Consistent marginals for a spin-(½, 3/2, ½) Heisenberg strip with three sites, one square and three pentagons per cell

Each cell n ∈ ℤ has spins aₙ, bₙ and cₙ of lengths ½, 3/2 and ½ (ħ = 1), and

H = Σₙ [aₙ·cₙ + cₙ·bₙ₊₁ − aₙ·aₙ₊₁ − bₙ·bₙ₊₁ + bₙ·aₙ₊₁].

Bound the ground-state energy per cell, e, by requiring a cluster's density matrix to look translation invariant.

Gaps and percentages come from the printed, rounded numbers.

On the consecutive sites a₁, b₁, c₁, a₂, b₂ (written a₁…b₂), sharing each term equally among its copies gives

K = a₁·c₁ + c₁·b₂ − a₁·a₂ − b₁·b₂ + b₁·a₂,

whose translates add up to H. The lowest sectors of K begin at −4.466 for total spin 3/2 (8 multiplets), −4.664 for 5/2 (7) and −3.131 for 7/2 (4). So e ≥ −4.664 (bounds are verified and rounded outwards). Averaged over translations, the true state has the same reduced density matrix (marginal) on a₁b₁ and a₂b₂, and minimizing ⟨K⟩ under that condition raises the bound to −4.511. To see what matters, each row below requires one more operator to have the same mean on all its copies in the cluster. Each was picked for its gain and simplicity, from up to 13 tried at that step.

operator | copies' means in the previous optimal density matrix | e ≥ | part of the full gain so far
aₙ·bₙ | 0.48, −0.69 | −4.511 | 100%

The multipliers of these conditions add terms that cancel between translates. Rounded, they give the certificate

K′ = a₁·c₁ + c₁·b₂ − a₁·a₂ − b₁·b₂ + b₁·a₂ + 0.15 a₁·b₁ − 0.15 a₂·b₂.

The lowest sectors of K′ begin at −4.5131 for total spin 3/2, −4.502 for 5/2 and −3.130 for 7/2. So e ≥ −4.514. The last row's −4.511 uses the multipliers before rounding, in a separate certificate.

On c₁…b₃, equal shares give −4.750, and equal marginals on c₁a₂b₂ and c₂a₃b₃ give −4.477.

operator | copies' means in the previous optimal density matrix | e ≥ | part of the full gain so far
aₙ·bₙ | 0.27, −0.74 | −4.498 | 92%
cₙ·bₙ₊₁ | −1.06, −0.77 | −4.479 | 99%

Rounded, the multipliers of these conditions give

K″ = a₂·c₂ + 0.3 c₁·b₂ + 0.7 c₂·b₃ − a₂·a₃ − b₂·b₃ + b₂·a₃ + 0.2 a₂·b₂ − 0.2 a₃·b₃.

The lowest sectors of K″ begin at −4.474 for total spin 1, −4.49204 for 2 and −4.010 for 3. So e ≥ −4.493. The last row's −4.479 uses the multipliers before rounding, and the full −4.477 uses all the conditions, in separate certificates.

Matrix-product states of bond dimension χ give e ≤ −3.966 (χ = 2), −4.196 (χ = 4), −4.243 (χ = 8), −4.250 (χ = 16) and −4.252 (χ = 32). The best product state found has −3.752, so the correlation energy is about 0.500. The table's three lower bounds impose no condition, equal means for the terms of H, and equal marginals. The gap from the third to −4.252 is given relative to the correlation energy.

best cluster tried of each length | states | no condition | terms of H | marginals | gap | time
a₁…b₂ | 128 | −4.664 | −4.664 | −4.511 | 52% | 0.6 s
c₁…b₃ | 256 | −4.750 | −4.661 | −4.477 | 45% | 0.1 s
b₁…b₃ | 1024 | −4.439 | −4.402 | −4.378 | 25% | 0.4 s
a₁…b₃ | 2048 | −4.497 | −4.380 | −4.353 | 20% | 0.6 s
c₁…b₄ | 4096 | −4.504 | −4.362 | −4.330 | 16% | 3 s

Hence −4.330 ≤ e ≤ −4.252. The lower bound comes from the marginals on c₁…b₄, by a separate certificate that is not printed. On c₁…b₄, operators outside H close 29% of the gap left at −4.362.

uncertified mean | optimum on 5 spins | on 9 | trial state
aₙ·cₙ | 0.057 | 0.096 | 0.141
cₙ·bₙ₊₁ | −1.141 | −1.073 | −1.098
aₙ·aₙ₊₁ | 0.193 | 0.215 | 0.217
bₙ·bₙ₊₁ | 2.076 | 2.067 | 2.015
bₙ·aₙ₊₁ | −1.157 | −1.071 | −1.063
aₙ·bₙ | −0.694 | −0.702 | −0.706

With coefficient g on O = aₙ·cₙ + cₙ·bₙ₊₁ + bₙ·aₙ₊₁, equal marginals within c₁…b₄ and freshly optimized trial states with χ ≤ 16 give:

g | e ≥ | e ≤ | product state | gap | ⟨O⟩ at the optimum | in the trial state
0.25 | −2.912 | −2.870 | −2.812 | 72% | −1.713 | −1.612
0.5 | −3.356 | −3.296 | −3.125 | 35% | −1.840 | −1.783
1 | −4.330 | −4.250 | −3.752 | 16% | −2.048 | −2.019
1.5 | −5.396 | −5.302 | −4.403 | 10% | −2.204 | −2.176
2 | −6.528 | −6.417 | −5.086 | 8.3% | −2.317 | −2.279